Weighted clusters for the spin-1/2 ring-exchange model on the pendant-spin simple cubic lattice, J = (1, 1), K = −0.2

Spins 1/2 sit on the infinite simple cubic lattice with one extra site hanging from every site. Its 3D cell has two sites (A, B), and A(1,0,0) is A shifted by (1,0,0) cells. Each cell's four bonds form two symmetry classes:
class 1, J₁ = 1: A–A(1,0,0), A–A(0,1,0), A–A(0,0,1) (making a connected net)
class 2, J₂ = 1: A–B (to the pendant sites, making dimers)
H = Σ J Sᵢ·Sⱼ + K Σ R counts each bond once, with K = −0.2 and ħ = 1. Each cell has a term R on the rings A–A(0,0,1)–A(0,1,1)–A(0,1,0), A–A(0,0,1)–A(1,0,1)–A(1,0,0) and A–A(0,1,0)–A(1,1,0)–A(1,0,0). It is the cyclic permutation of the four spins plus its inverse. Bound the ground-state energy per site, e.

Bounds are rounded outwards (lower ones down, upper ones up). Unless stated otherwise, gaps and percentages come from the printed numbers.

Let c₁, c₂ be the means of ⟨S·S⟩ over each class and r that of ⟨R⟩ over the rings. Then e = 1.5 c₁ + 0.5 c₂ − 0.3 r. One bond has S·S = −3/4, 1/4 at total spin 0, 1, with levels −0.75, 0.25. R lies between −2 and 2. Term by term, e ≥ −2 × 0.75 − (3/2) × 0.4 = −2.1000.

Any state bounds e from above. These repeat a unit along the given cell vectors, perhaps with commuting or disjoint gates on top, so that interval arithmetic can evaluate them on the infinite lattice.
optimized unit | repeated by | e ≤
four unentangled spins | (1,1,0) (1,0,1) (0,1,1) | −0.5 + 10⁻⁶
one 16-site cluster | (2,0,0) (0,2,0) (0,0,2) | −0.5873
one 16-site cluster joined by two 4-site gates | (2,0,0) (0,2,0) (0,0,2) | −0.6121

For Anderson's cluster bound, spread one cell's total couplings, 3 for c₁, 1 for c₂ and −0.6 for r, over the matching terms in a cluster, to make an operator W. Averaged over its symmetry copies, ⟨W⟩ = 2e in the ground state, so e ≥ λ/2 for its lowest eigenvalue λ. The weights can be tuned, and other terms added with weights that cancel over equivalent places, since neither changes that average. These are six of 29 clusters tried with tuned weights, each the best trade-off of bound and simplicity in its size range, except V, picked as a weaker contrast:
I, a class-1 square with three of its 20 neighbours: A, A(1,0,0), A(1,1,0), A(0,1,0), B(0,1,0), A(0,1,1), A(0,1,−1)
II, a class-1 hexagon with three of its 26 neighbours: A, A(1,0,0), A(1,1,0), A(1,1,1), A(0,1,1), A(0,0,1), A(0,1,0), A(1,0,1), B(0,1,1)
III, a class-1 bond with nine of its twelve neighbours: A, A(1,0,0), B, A(0,1,0), A(0,−1,0), A(0,0,1), A(0,0,−1), A(1,1,0), A(1,−1,0), A(1,0,1), A(1,0,−1)
IV, a class-1 bond with eleven of its twelve neighbours: A, A(1,0,0), B, B(1,0,0), A(−1,0,0), A(0,1,0), A(0,−1,0), A(0,0,1), A(0,0,−1), A(1,1,0), A(1,−1,0), A(1,0,1), A(1,0,−1)
V, A with its seven neighbours and five further sites: A, A(−1,0,0), A(1,0,0), B, A(0,1,0), A(0,−1,0), A(0,0,1), A(0,0,−1), B(1,0,0), A(0,1,1), A(0,1,−1), A(0,−1,1), A(0,−1,−1)
VI, A with its seven neighbours and eight further sites: A, A(−1,0,0), A(1,0,0), B, A(0,1,0), A(0,−1,0), A(0,0,1), A(0,0,−1), A(−1,1,0), A(−1,−1,0), A(−1,0,1), A(−1,0,−1), A(0,1,1), A(0,1,−1), A(0,−1,1), A(0,−1,−1)

The table has certified lower bounds on e, with the number of free weights in brackets. The gap is from a row's best bound to the best trial state's energy, relative to 0.5371, that state's depth below the infinite-temperature energy −0.075.
cluster | sites | bonds by class | equal weights | tuned weights | added pair terms | added four-site terms | gap | seconds
I | 7 | 6+1 | −1.1908 | −1.0256 (2) | −0.9272 (5) | −0.9177 (10) | 57% | 0.1
II | 9 | 12+1 | −1.0587 | −0.9807 (3) | −0.9788 (7) | −0.9784 (39) | 68% | 0.3
III | 11 | 13+1 | −1.0269 | −0.7892 (3) | −0.7762 (8) | −0.7584 (73) | 27% | 7
IV | 13 | 14+2 | −0.9819 | −0.7587 (5) | −0.7399 (17) | not run | 24% | 2
V | 13 | 14+2 | −1.0284 | −0.7775 (4) | −0.7431 (14) | −0.7168 (117) | 19% | 43
VI | 16 | 22+1 | −0.8463 | −0.7272 (6) | −0.7047 (22) | not run | 17% | 25
On VI, tuned weights close 51% of the gap from −0.8463 and added pair terms 9.6%.

Number the sites of VI from 1 to 16. Each row's terms share its weight evenly.
for | terms | equal weight | mean in a ground state of that W | tuned weight
c₁ | 1–2 | 3/22 | −0.243 | 0.485
c₁ | 1–3 | 3/22 | −0.165 | 0.588
c₁ | 1–5, 1–6, 1–7, 1–8 | 6/11 | −0.212 | 1.986
c₁ | 2–9, 2–10, 2–11, 2–12 | 6/11 | −0.336 | 0.083
c₁ | 5–9, 6–10, 7–11, 8–12 | 6/11 | −0.391 | −0.06
c₁ | 5–13, 5–14, 6–15, 6–16, 7–13, 7–15, 8–14, 8–16 | 12/11 | −0.374 | −0.082
c₂ | 1–4 | 1 | −0.520 | 1
r | 2–9–5–1, 2–11–7–1, 10–2–1–6, 12–2–1–8 | −0.3 | 0.335 | −0.299
r | 1–7–13–5, 6–15–7–1, 8–1–5–14, 16–6–1–8 | −0.3 | 0.323 | −0.301
Equal weights let c₁ be −0.391 on 5–9 but −0.165 on the equivalent 1–3. Tuning gives these two terms the weights −0.015 and 0.59, and both means become −0.269 in a mixture of the tuned W's lowest states. For total Sᶻ = 5, 6, 7, 8, W's lowest levels are −1.4544, −1.4544, −1.4544, −0.2000, and no other sector goes below the least of them. With these rounded weights, interval Cholesky factorization proves W ≥ −1.4544, so e ≥ −0.7272.

That optimum still tells apart operators that the lattice makes equivalent. Added terms equalize the sets (a), (b) and (c) in turn, each the best of up to four tried, using ten of the 16 further free weights.
set | added terms | mean just before its turn | weight
(a) | S·S on 1–9, 1–10, 1–11, 1–12 | 0.179 | −0.457
(a) | S·S on 1–13, 1–14, 1–15, 1–16 | 0.169 | −0.527
(a) | S·S on 2–5, 2–6, 2–7, 2–8 | 0.221 | 0.352
(a) | S·S on 3–5, 3–6, 3–7, 3–8 | 0.235 | 0.145
(a) | S·S on 5–7, 5–8, 6–7, 6–8 | 0.232 | 0.38
(a) | S·S on 9–11, 9–12, 10–11, 10–12 | 0.241 | 0.01
(a) | S·S on 9–13, 9–14, 10–15, 10–16, 11–13, 11–15, 12–14, 12–16 | 0.236 | 0.097
(b) | S·S on 2–4 | 0.189 | −0.179
(b) | S·S on 3–4 | 0.244 | 0.336
(b) | S·S on 4–5, 4–6, 4–7, 4–8 | 0.202 | −0.157
(c) | S·S on 2–13, 2–14, 2–15, 2–16 | −0.202 | 0.029
(c) | S·S on 3–13, 3–14, 3–15, 3–16 | −0.294 | −0.021
(c) | S·S on 5–11, 5–12, 6–11, 6–12, 7–9, 7–10, 8–9, 8–10 | −0.240 | −0.008
The nine earlier weights are now 0.535, 0.742, 2.323, −0.104, −0.166, −0.33, 1, −0.3, −0.3. With this rounding, W ≥ −1.4121, so e ≥ −0.7061, a gain of 0.0211. With unrounded weights, the three steps bring 70%, 28% and 3% of the gain (101% in all, owing to rounding). The table's −0.7047 comes from a separate certificate, with all 22 free weights tuned to seven decimals.

The best lower bound is the table's entry for VI with added pair terms, whose certificate isn't printed. So −0.7047 ≤ e ≤ −0.6121, which is 0.1121 to 0.2047 below the unentangled state's −0.5. Diagonalizing 20 sites with periods (2,−1,0) (1,2,0) (1,0,2) gives an uncertified −0.5055, which the upper bound rules out for the infinite lattice.
uncertified mean | optimum of cluster VI | best trial state | difference × coefficient in e
c₁ | −0.2868 | −0.2703 | 0.0248
c₂ | −0.3567 | −0.3521 | 0.0023
r | 0.3201 | 0.1021 | 0.0654
The last column adds up to 0.0925, which differs from cluster VI's gap of 0.0926 owing to rounding.

Retuning cluster IV, without added terms, at other values of K gives these bounds, beside its uncertified means:
K | e ≥ | c₁ | c₂ | r
−0.8 | −2.1888 | 0.24 | −0.36 | 1.98
−0.6 | −1.5979 | 0.24 | −0.39 | 1.95
−0.4 | −1.0410 | −0.06 | −0.35 | 1.28
0 | −0.6572 | −0.29 | −0.43 | 0.04
0.2 | −0.7611 | −0.24 | −0.34 | −0.74
0.6 | −1.5184 | −0.13 | −0.13 | −1.39
Used as a trial state at another K, the original ground state has energy e + (1.5 r)(K + 0.2), which can't be below that row's bound. Since e ≤ −0.6121, K = 0 gives r ≥ (−0.6572 + 0.6121)/0.3 ≥ −0.151 and K = −0.4 gives r ≤ (−1.0410 + 0.6121)/(−0.3) ≤ 1.430.